Is there a complete gap above band 3 of a square lattice with plane group p4mm?

An atom in the infinite continuum has H = −∇² + V with

V = (cos x + cos y) − cos x cos y + 0.4 (cos 2x + cos 2y) − 0.6 (cos 2x cos y + cos x cos 2y).

Lengths are in units of a/2π and energies of (2πħ/a)²/2m, for a square of side a. Reciprocal vectors G = (h, j) have integer entries, and |G|² = h² + j². Bound Δ = min E₄(k) − max E₃(k), over the whole Brillouin zone of the primitive cell.

Bounds are rounded outwards (lower ones down, upper ones up), and squared distances are rounded up. Percentages and bounds on Δ come from the printed numbers, unless marked “before rounding” or “by slope”.

Term by term V ≥ −(1×2 + 1×1 + 0.4×2 + 0.6×2) = −5, and subdividing the cell proves V ≥ v = −1.99. Treated as separate oscillators (uncertified), the wells give no gap above band 3, to the digits shown.

well at (in units of π) | per primitive cell | V | curvatures κ | quanta √(2κ) | lowest level
(0.70, 0.70) | 4 | −1.99 | 0.776, 3.16 | 1.25, 2.51 | −0.11
(0, 0) | 1 | 0.60 | 1.40, 1.40 | 1.67, 1.67 | 2.27

Symmetry and time reversal leave 1/8 of the zone, a triangle with corners Γ = (0, 0), X = (1/2, 0) and M = (1/2, 1/2), where |k|² ≤ 1/2. Plane waves up to a cutoff give upper bounds. On the rest H(k) ≥ d(G) = (|G| − |k|max)² − 1.99. If every d exceeds 1.3, subtracting Σ V|G⟩⟨G|V/(d − 1.3) over them (Schur) gives a lower matrix, whose levels below 1.3 are lower bounds at every k. Where a coarse search puts the edges, the two matrices give:

G² up to | waves | least d | E₃ at X | E₄ at M
2 | 9 | (√4 − 0.707)² − 1.99 ≈ −0.3 | ≤ 0.359, no lower bound | ≤ 1.146, no lower bound
5 | 21 | (√8 − 0.707)² − 1.99 ≈ 2.5 | [0.093, 0.161] | [0.782, 0.957]
13 | 45 | (√16 − 0.707)² − 1.99 ≈ 8.9 | [0.1445, 0.1464] | [0.9000, 0.9014]
29 | 97 | (√32 − 0.707)² − 1.99 ≈ 22.5 | [0.145339, 0.145341] | [0.900392, 0.900393]

With 97 waves, the symmetry points and corners show that Δ ≤ 0.901 − 0.145 = 0.756:

k | levels for V = 0 | lower bands, roughly | E₃ | E₄
Γ | 0, 1 (×4) | −0.93, 0.13 | [0.125, 0.126] | [1.168, 1.169]
X | 1/4 (×2), 5/4 (×4) | −0.91, −0.003 | [0.145, 0.146] | [1.149, 1.150]
M | 1/2 (×4) | −0.89, 0.03 | [0.026, 0.027] | [0.900, 0.901]

In between, use that H(k) − |k|² is affine in k. Cut the domain into six cells and freeze the three lowest states of each centre. Their top Ritz value is at least E₃ and convex in k, so the corners prove E₃ ≤ 0.200:

corners | top Ritz value there
Γ, (1/4, 0), (1/8, 1/8) | 0.174, 0.156, 0.129
(1/8, 1/8), (1/4, 0), (1/4, 1/4) | 0.124, 0.183, 0.108
(1/4, 0), X, (1/4, 1/4) | 0.164, 0.200, 0.154
(1/4, 1/4), (3/8, 1/8), (1/2, 1/4) | 0.101, 0.139, 0.105
(1/4, 1/4), (1/2, 1/4), M | 0.123, 0.103, 0.086
(3/8, 1/8), X, (1/2, 1/4) | 0.131, 0.193, 0.122

For E₄, cut the domain afresh, and in each cell add to the lower matrix a large multiple of the projector on the centre's three lowest states. That has rank three, so the least eigenvalue μ is still at most E₄. For any point c, μ − |k − c|² is concave in k, so its least value at the corners bounds the whole cell. With rounded entries this gives E₄ ≥ 0.894:

corners | μ there | c | squared distance to c | least difference
Γ, X, (1/4, 1/4) | 1.055, 1.074, 1.065 | (0.23, 0) | 0.053, 0.073, 0.063 | 1.001
(1/4, 1/4), X, (1/2, 1/4) | 1.043, 1.116, 0.987 | (0.49, 0.25) | 0.058, 0.063, 0.001 | 0.985
(1/4, 1/4), (1/2, 1/4), (3/8, 3/8) | 1.071, 0.979, 0.945 | (3/8, 3/8) | 0.032, 0.032, 0 | 0.945
(3/8, 3/8), (1/2, 1/4), (1/2, 3/8) | 0.942, 0.991, 0.923 | (1/2, 3/8) | 0.016, 0.016, 0 | 0.923
(3/8, 3/8), (1/2, 3/8), (7/16, 7/16) | 0.948, 0.921, 0.911 | (7/16, 7/16) | 0.008, 0.008, 0 | 0.911
(7/16, 7/16), (1/2, 3/8), M | 0.911, 0.921, 0.894 | M | 0.008, 0.016, 0 | 0.894

Conversely, E₃ ≥ 0.1453394 at X and E₄ ≤ 0.9003927 at M, so Δ ≤ 0.7550533. The slack is the distance to that, as a share of its size. Now bisect the worst cell repeatedly, each half keeping its parent's bound if that is better. Here the corner values and distances aren't rounded. For comparison, the last column uses only that √(E + 1.99) has slope at most 1 in k, with at least as many cells.

cells | max E₃ ≤ | min E₄ ≥ | Δ ≥ | slack | time | Δ ≥, by slope
1 + 1 | 0.383 | 0.725 | 0.342 | 55% | 10 ms | −1.396
6 + 6 | 0.200 | 0.894 | 0.694 | 8.1% | 79 ms | −0.189
24 + 24 | 0.1486 | 0.9003 | 0.7517 | 0.44% | 0.3 s | 0.365
100 + 24 | 0.1453414 | 0.9003919 | 0.7550505 | 0.00037% | 0.6 s | 0.615

So 0.7550505 ≤ Δ ≤ 0.7550533, and the gap is complete. Before rounding, the cutoff's uncertainty in the two levels behind the upper bound makes up 76% of this interval. Discarding the cells whose bounds rule them out puts the maximum within 0.04 of X and the minimum within 0.00098 of M, up to symmetry, so the gap is indirect.

The same proof at other depths gives:

V scaled by | max E₃ | min E₄ | Δ
0.25 | [1.018, 1.019] | [0.674, 0.675] | [−0.345, −0.343]
0.5 | [0.753, 0.755] | [0.815, 0.816] | [0.060, 0.063]
0.75 | [0.460, 0.462] | [0.899, 0.900] | [0.437, 0.440]
1 | [0.1453394, 0.1453414] | [0.9003919, 0.9003927] | [0.7550505, 0.7550533]

The gap opens between 0.25 and 0.5 times this depth.